An exciton in a dielectric quantum well

Both carriers lie in the midplane of a slab of width L = 4, with 3/2 times its surroundings' permittivity, so v = 1/r + 2Σ 0.2ⁿ/√(r² + 16n²) over n ≥ 1. In excitonic units the relative motion in the continuum plane has H = −½∇² + V, with V = −v. Enclose E, the lowest level with angular momentum m = 2.

Bounds are rounded outwards (lower ones down, upper ones up), and coefficients so as to lower each tangent and raise the parabola. Gaps and percentages come from the printed numbers.

On radial functions, with measure r dr, H = −½(d²/dr² + (1/r)d/dr) + 2/r² + V. Near 0, v ≈ 1/r + 0.1116, and far out v ≈ 1.5/r − 7.5/r³. Since V ≥ −1.5/r, the Coulomb level with no nodes, n = 5/2, gives E ≥ −1.5²/(2·2.5²) = −9/50. V is convex in 1/r, so it lies above its tangent at r = 5.2, −0.0298 − 1.214/r. Hence E ≥ −0.0298 − 1.214²/(2·2.5²) ≥ −0.1478. V is concave in r², so it lies below the parabola −0.2932 + 0.001876r² that touches at r = 7. Its frequency is ω = √0.003752, so E ≤ −0.2932 + 3ω ≤ −0.1094.

The positive function ψ = r² (r + 3.8)^(0.494) exp(−0.53r) has
  Hψ/ψ = V − 0.14045 + 1/r + 0.58682/(r + 3.8) + 0.124982/(r + 3.8)².
Interval arithmetic shows that this exceeds −0.146 everywhere, so by Barta's theorem E does too.
Some values, each from the unrounded v:
r | r·v | V | tangent | parabola | Hψ/ψ
0.2 | 1.02 | −5.11 | −6.10 | −0.293 | −0.0974
0.6 | 1.07 | −1.78 | −2.05 | −0.293 | −0.111
2 | 1.20 | −0.601 | −0.637 | −0.286 | −0.136
3 | 1.27 | −0.424 | −0.434 | −0.276 | −0.142
5 | 1.36 | −0.272 | −0.273 | −0.246 | −0.145
6 | 1.39 | −0.232 | −0.232 | −0.226 | −0.144
9 | 1.44 | −0.160 | −0.165 | −0.141 | −0.142
20 | 1.48 | −0.0742 | −0.0905 | 0.457 | −0.140
30 | 1.49 | −0.0497 | −0.0703 | 1.40 | −0.139

Temple's E ≥ ⟨H⟩ − variance/(ρ − ⟨H⟩) needs a floor ρ under all but one level of m = 2. The tangent at r = 9, with n = 7/2, gives −0.0105 − 1.343²/(2·3.5²) ≥ −0.0842. That is used as ρ. The trial φ = r² (1 + 0.16r)exp(−0.56r) has Hφ = r² (−0.0032 − 0.025088r)exp(−0.56r) + (V + 1/r)φ, so ⟨H⟩ ≈ 0.1138 − 0.2570 = −0.1432, the first term being kinetic, with variance 7.80e-7. Subtracting 7.80e-7/0.059 gives E ≥ −0.1433.

Lehmann's and Ritz's bounds from r² (1 + (α − 0.4)r)exp(−αr), with a geometric sequence of α chosen afresh in each row. The moments (uncertified) are Ritz's, and the variance is that of the mixture with the highest Temple bound. Gaps are relative to the binding at the best upper bound.
functions | first α | ratio | ⟨r⟩ | ⟨v⟩ | variance | lower | upper | gap/binding | seconds, given the α
1 | 0.56 | – | 6.21 | 0.257 | 7.8e-7 | −0.143250 | −0.143236 | 9.8e-5 | 0.007
2 | 0.46 | 1.2 | 6.19 | 0.258 | 6.7e-7 | −0.143249 | −0.143237 | 8.4e-5 | 0.009
3 | 0.54 | 1.2 | 6.19 | 0.258 | 7.2e-8 | −0.14324046 | −0.14323969 | 5.4e-6 | 0.01
5 | 0.3 | 1.3 | 6.19 | 0.258 | 3.0e-9 | −0.143239813 | −0.143239762 | 3.6e-7 | 0.01

So −0.143239813 ≤ E ≤ −0.143239762. Half of the variance comes from r < 3.7 with one function, and from r < 7.8 with 5. Relative to the binding energy, the earlier lower bounds fall short of the best upper one by 26% (Coulomb), 3.2% (tangent) and 1.9% (Barta).

Varying L:
L | tangent | parabola | lower | upper
1.4 | −0.1713 | −0.1214 | −0.16744 | −0.16743
2.8 | −0.1577 | −0.1149 | −0.15294 | −0.15293
4 | −0.1478 | −0.1094 | −0.14324 | −0.14323
5.6 | −0.137 | −0.1029 | −0.13340 | −0.13339
11.2 | −0.1155 | −0.0876 | −0.11382 | −0.11381